Entropy of a five-state model with exclusions on the square lattice

Each site of the infinite square lattice is in one of the states a, b, c, d, e. Nearest neighbours may not form the pairs ae, bd, be, cc, cd, dd or ee, in either order. All allowed configurations have weight 1. Bound κ = lim Z^(1/N), where Z sums these weights on a rectangle of N sites with free boundaries. The entropy per site is ln κ.

Bounds are rounded outwards (lower ones down, upper ones up), and the gaps between them come from the printed numbers.

Let λₙ and μₙ be the growth factors of Z per row on an open strip and on a cylinder, with rows of n sites. Building Z column by column instead uses a matrix S that is symmetric, because the weights are mirror symmetric. Rayleigh's principle for S, with half of a strip as trial vector, gives κ^(n−m) ≥ λₙ/λₘ for odd m < n, and tr Sⁿ gives κⁿ ≤ μₙ for even n (Calkin–Wilf).

Each growth factor is the top eigenvalue of a transfer matrix T. Rows equivalent under spatial symmetry form one class. Entry (i, j) sums the weights of all rows of class j that can follow one of class i. Rows that are forbidden, or that nothing can follow, are left out.

Strip of 1, on a, b, c, d, e: T = [1 1 1 1 0; 1 1 1 0 0; 1 1 0 0 1; 1 0 0 0 1; 0 0 1 1 0] has the characteristic factor x⁴ − x³ − 6x² − x + 1, so λ₁ ≈ 3.0437.
Strip of 2, on aa, ab, ac, ad, bb, bc, ce, de: T = [1 2 2 2 1 2 0 0; 1 2 2 1 1 2 0 0; 1 2 1 1 1 1 1 1; 1 1 1 1 0 0 1 1; 1 2 2 0 1 2 0 0; 1 2 1 0 1 1 1 0; 0 0 1 1 0 1 1 1; 0 0 1 1 0 0 1 1] maps (33, 31, 27, 16, 29, 24, 11, 8) to (258, 242, 210, 126, 226, 186, 86, 62), so 186/24 ≤ λ₂ ≤ 126/16. Numerically, λ₂ ≈ 7.7964. Closing it changes nothing, so μ₂ = λ₂.
Cylinder of 3, on aaa, aab, aac, aad, abb, abc, bbb, bbc: T = [1 3 3 3 3 6 1 3; 1 3 3 2 3 6 1 3; 1 3 2 2 3 4 1 2; 1 2 2 2 1 2 0 0; 1 3 3 1 3 6 1 3; 1 3 2 1 3 4 1 2; 1 3 3 0 3 6 1 3; 1 3 2 0 3 4 1 2] maps (46, 45, 37, 20, 44, 36, 43, 35) to (848, 828, 684, 366, 808, 664, 788, 644), so 366/20 ≤ μ₃ ≤ 684/37. Numerically, μ₃ ≈ 18.409.

Each eigenvalue lies between a Rayleigh quotient and the largest ratio (Tv)ᵢ/vᵢ of a positive vector (Collatz–Wielandt), and what follows uses those enclosures unrounded, or the exact values. The table takes the best m, and gives the least gap so far in ln κ over the entropy, Δ ≈ 0.978 per site. The time at n = 5 includes finding μ₅.
n | m | κ ≥ | κ ≤ | gap/Δ | time
2 | 1 | 2.5614 | 2.7923 | 8.8% | <0.01 s
3 | 1 | 2.5993 | – | 7.3% | <0.01 s
4 | 3 | 2.6529 | 2.6640 | 0.43% | 0.01 s
5 | 3 | 2.6549 | – | 0.35% | 0.04 s
6 | 5 | 2.65788 | 2.65867 | 0.030% | 0.5 s
7 | 5 | 2.65800 | – | 0.026% | 0.5 s
8 | 7 | 2.658173 | 2.658244 | 0.0027% | 15 s

Parity matters here: μ₃^(1/3) = 2.640 is below κ.

Altogether 0.977639 ≤ ln κ ≤ 0.977666. With activities exp(∓0.02) for state a, μ₈ gives κ ≤ 2.635488 and κ ≤ 2.681465. By convexity, with κ ≥ 2.658173, its share ρ of the sites obeys 0.4285 ≤ ρ ≤ 0.4363.